Delsarte–Yudin bounds for 67 pure states on ℂP³ with the long-range repulsion −r

N = 67 pure states of a system with 4 levels act as classical particles. Unit vectors x and y have the distance r = √(1 − |⟨x,y⟩|²). The energy E sums −r over all 2211 pairs, and E₀ is its minimum.

Bounds are rounded outwards (lower ones down, upper ones up). Gaps come from the printed bounds, and shares of the gap are rounded so that they add up.

With t = |⟨x,y⟩|², a pair has f(t) = −(1 − t)^(1/2). The zonal polynomials of ℂP³ are P₁ = (4t − 1)/3, P₂ = (15t² − 10t + 1)/6, P₃ = (56t³ − 63t² + 18t − 1)/10, P₄ = (210t⁴ − 336t³ + 168t² − 28t + 1)/15, … By the addition theorem, each structure factor S_k = 1 + (2/67) Σ_pairs P_k(t) is a sum of squares. For h = Σ c_k P_k,
E = 2244.5 c₀ − 33.5 h(1) + Σ_pairs (f − h) + 33.5 Σ_(k≥1) c_k S_k,
so E₀ ≥ 2244.5 c₀ − 33.5 h(1) if h ≤ f and c₁, c₂, … ≥ 0.

Where should h touch f? The uniform moments are ⟨t^j⟩ = 1/4, 1/10, 1/20, 1/35, … If S₁ to S_m vanished, a particle's 66 partners would have Σ t^j = 67⟨t^j⟩ − 1 = 63/4, 57/10, 47/20, 32/35, … up to j = m. Rule m, the Gauss or Radau quadrature for these sums, puts w partners at each root t of a polynomial. As f's derivatives are nonnegative, its Hermite interpolant there is an h ≤ f. Each has c_k ≥ 0, and proves E₀ ≥ 33.5 Σ w f. The last column is the rule's own 1 + Σ w P_(m+1)(t), which no real configuration can make negative. All entries are calculated from the unrounded t and w.
m | polynomial | t (w) | f(t) | lower bound | S_(m+1)
1 | 88t − 21 | 0.239 (66) | −0.8726 | −1929.3 | −4.9
2 | t(105t − 38) | 0 (22.48), 0.362 (43.52) | −1.000, −0.7988 | −1917.69 | −1.6
3 | 255t² − 130t + 9 | 0.083 (36.12), 0.427 (29.88) | −0.9578, −0.7568 | −1916.516 | 1.2
At m = 4, the rule has a root outside (0, 1). Rule 3 has S₅ = 2.1, S₆ = −0.028, S₇ = 1.1, S₈ = 1.3, S₉ = 0.86.

For an explicit h of degree 3, round the nodes to 0.1, 0.1, 0.4, 0.4 (doubled where h is tangent). Calculated unrounded and shown to 6 decimals, f's divided differences are
order 0: −0.948683, −0.948683, −0.774597, −0.774597
order 1: 0.527046, 0.580289, 0.645497
order 2: 0.177475, 0.217362
order 3: 0.132955
h = −0.948683 + 0.527046(t − 0.1) + 0.177475(t − 0.1)² + 0.132955(t − 0.1)²(t − 0.4)
= −1.000145 + 0.503517t + 0.097702t² + 0.132955t³
= −0.857848 + 0.469224 P₁ + 0.098911 P₂ + 0.023742 P₃.
Here f − h = (t − 0.1)²(t − 0.4)² f⁽⁴⁾(ξ)/24 ≥ 0, h(1) = −0.265971 and E₀ ≥ −1916.53.

Rule 3 violates S₆ ≥ 0. Linear programs go further, with h ≤ f proved in interval arithmetic.
degree | k > 3 held at S_k ≈ 0 | nearest shells t (w) with w ≥ 0.01, uncertified | lower bound | next S_k ≤ −0.002 (k ≤ 16) | seconds
6 | 6 | 0 (0.37), 0.084 (35.82), 0.427 (29.81) | −1916.514 | – | 0.06

The best of 630 numerical descents has, numerically, 67 inequivalent sites, with t from 0.0003 to 0.558. Its verified energy gives −1916.514 ≤ E₀ ≤ −1916.401. Random positions average −1895.14, so the correlation energy (the amount that the upper bound saves) is 21.26. Relative to the correlation energy, the gap is 61% at degree 1, 6.1% at 2, 0.54% at 3 and 0.53% at 6.

Of the remaining gap of 0.113, Σ (f − h) supplies 59.1% (all shares are uncertified, and from unrounded values). Here the trial's pairs are assigned to the relaxed optimum's nearest shell in t:
r | partners, relaxed | partners, trial | share of gap
0.757 | 29.8 | 29.31 | 46.1%
0.957 | 35.8 | 27.37 | 12.0%
1.000 | 0.37 | 9.31 | 1.0%
The S_k supply 40.9%. Forbidding P_k at degree 6 adds the last column to the relative gap. A 0 means zero within the solvers' tolerance.
k | c_k | relaxed S_k | trial S_k | share of gap | loss
1 | 0.470 | 0 | 3.2×10⁻⁷ | under 0.1% | 1100%
2 | 0.0998 | 0 | 0.00024 | 0.7% | 57%
3 | 0.0238 | 0 | 0.0096 | 6.9% | 5.0%
4 | 0 | 1.2 | 1.5 | 0% | 0
5 | 0 | 2.1 | 1.4 | 0% | 0
6 | 0.00158 | 0 | 0.71 | 33.3% | 0.0069%

No slack term can exceed the gap, so a ground state has every r ≥ 0.18 (by interval bounds on the last f − h; the trial's least is 0.665) and S₁ ≤ 0.113/(33.5c₁) ≤ 0.0072.